A moment hierarchy for spins 1 on a triangulated polyhedron with 12 vertices

All 12 sites have spin s = 1. H = Σ J Sᵢ·Sⱼ over 30 bonds:
J = 1 on the path 1–2–…–12, 1–3, 1–4, 1–5, 2–5, 2–6, 2–7, 3–7, 3–8, 3–9, 4–9, 4–10, 5–10, 5–12, 6–11, 6–12, 7–11, 8–11, 9–11, 10–12
It has 531,441 states and 12 site symmetries. Enclose its ground-state energy E₀.

Bounds are rounded outwards (lower ones down, upper ones up). Gaps and percentages come from the printed bounds.

Luttinger–Tisza. As a matrix, J + diag(μ) ⪰ 0 for μ = 1.95 on {1,8,12}, 2.26 on {2,4,6,7,9,10} and 2.65 on {3,5,11}. Then H + ½Σ μSᵢ² is a sum of squares, and E₀ ≥ −½Σ μ s(s+1) = −½(3×1.95×2 + 6×2.26×2 + 3×2.65×2) ≥ −27.360. With s² instead, unentangled states have ⟨H⟩ ≥ −13.680.

Or split H into solvable pieces and their symmetry images, and add up the minima. S(A) sums the spins on the sites A:
  0.25 S(1,2,3)² ≥ 0 [12 images]
  0.25 S(2,3,7)² ≥ 0; likewise S(2,5,6)², S(3,4,9)², S(4,5,10)², S(6,7,11)² and S(9,10,11)²
  0.25 S(2,6,7)² ≥ 0; likewise S(4,9,10)²
Pairs in several pieces get their full J: 2×0.5 = 1 on 1–2, 1–3, 2–3, 2–6 (and pairs equivalent by symmetry). Subtract the squares' s(s+1) terms, 15×2 = 30. So E₀ ≥ −30.

From above, couple spins of sizes a and b to c (a ⊗ b → c), step by step. In a coupled state Sᵢ acts as gᵢS(A) (projection theorem), with g = 1 at first. Joining A to B adds the energy K times the product S(A)·S(B), where K = Σ J gᵢgⱼ over the bonds between them:
  Align S(1,7,9) to 3: g = 1/3.
  Align S(2,4,8) to 3: g = 1/3.
  Align S(5,11) to 2: g = 1/2.
  Align S(6,10) to 2: g = 1/2.
  S(5,11) with S(6,10), 2 ⊗ 2 → 2: product (6 − 6 − 6)/2 = −3, K = 4×1×(1/2)×(1/2) = 1, energy −3; g scales by 1/2 and 1/2.
  S(5,6,10,11) with S₁₂, 2 ⊗ 1 → 1: product (2 − 6 − 2)/2 = −3, K = 4×1×(1/4) = 1, energy −3; g scales by (6 − 3)/2 = 3/2 and −1/2.
  S₃ with S(5,6,10,11,12), 1 ⊗ 1 → 2: product (6 − 2 − 2)/2 = 1, K = 0, energy 0; g scales by 1/2 and 1/2.
  S(1,7,9) with S(3,5,6,10,11,12), 3 ⊗ 2 → 3: product (12 − 12 − 6)/2 = −3, K = 3×1×(1/3)×(1/2) + 5×1×(3/16)×(1/3) = 0.8125, energy −2.4375; g scales by (12 − 3)/12 = 3/4 and 1/4.
  S(1,3,5,6,7,9,10,11,12) with S(2,4,8), 3 ⊗ 3 → 0: product (0 − 12 − 12)/2 = −12, K = 6×1×(1/4)×(1/3) + 3×1×(1/8)×(1/3) + 5×1×(3/64)×(1/3) = 45/64, energy −8.4375.
So E₀ ≤ −2×3 − 2.4375 − 8.4375 = −16.875, with S = 0.

Matrix-product states of spin 0 keeping 10, 30, 100 and 141 multiplets (2 s) certify E₀ ≤ −18.148, −18.656, −18.722 and −18.722. From below, minimize ⟨H⟩ over moments that obey ⟨O†O⟩ ≥ 0 for O in a growing span of operators, and two commutator conditions that any ground state meets. Quadratics are Sᵢ·Sⱼ, Sᵢ×Sⱼ and the symmetric traceless tensors SᵢᵃSⱼᵇ (also with i = j). Gaps are relative to the best trial energy, −18.722:
  the identity and the 12 spins, which is Luttinger–Tisza with the best μ (11 moments, <0.1 s): E₀ ≥ −27.264, gap 46%
  + quadratics on the 30 bonds (148 moments, 0.1 s): E₀ ≥ −20.227, gap 8.0%
  + quadratics on 63 pairs within distance 2 (245 moments, 0.3 s): E₀ ≥ −19.631, gap 4.9%
  + quadratics on all 66 pairs (245 moments, 0.3 s): E₀ ≥ −19.601, gap 4.7%
  + ⟨[H, Sᵢ·Sⱼ×Sₖ]⟩ = 0 (245 moments, 0.2 s): E₀ ≥ −19.557, gap 4.5%
  + ⟨[O†, [H, O]]⟩ ≥ 0 (245 moments, 1 s): E₀ ≥ −19.454, gap 3.9%
  + Sᵢ(Sⱼ·Sₖ) and Sᵢ·Sⱼ×Sₖ on connected sites (2560 moments, 14 s): E₀ ≥ −19.076, gap 1.9%
So −1.5897 ≤ E₀/12 ≤ −1.5601. Entanglement gains at least −13.68 + 18.722 = 5.042, and the enclosure's width, 0.354, is 7.0% of that.

The quadratics gain 7.663 in reaching −19.601. That bound falls to −20.529 (12% of the gain lost) without Sᵢ·Sⱼ, falls to −23.852 (55% of the gain lost) without Sᵢ×Sⱼ and falls to −19.608 (under 1% of the gain lost) without the tensors.

Uncertified mean ⟨Sᵢ·Sⱼ⟩ in the last relaxation (trial state in brackets), for 51 of the 66 pairs:
  distance 1: −0.984 (−1.072) on 6 pairs like 1–2, −0.465 (−0.372) on 6 pairs like 1–3, −0.565 (−0.562) on 12 pairs like 2–3, −0.599 (−0.552) on 6 pairs like 2–6
  distance 2: 0.478 (0.441) on 12 pairs like 1–6, −0.036 (−0.140) on 3 pairs like 1–8, 0.900 (0.904) on 3 pairs like 2–4
  distance 3: −0.759 (−0.595) on 3 pairs like 1–11
The pieces' gap of 60% arises as the trial state's unrounded correlations give 0.25 S(1,2,3)² ≈ 0.50 against 0, 0.25 S(2,3,7)² ≈ 0.66 against 0 and 0.25 S(2,6,7)² ≈ 0.67 against 0.

With ⟨H⟩ at most the trial energy, quadratics and commutators certify that in any ground state ⟨Sᵢ·Sⱼ⟩, averaged over the 6 pairs like 1–3, is in [−0.992, 0.144], which leaves its sign open. Likewise S(S+1) ≤ 5, so the total spin is at most 1.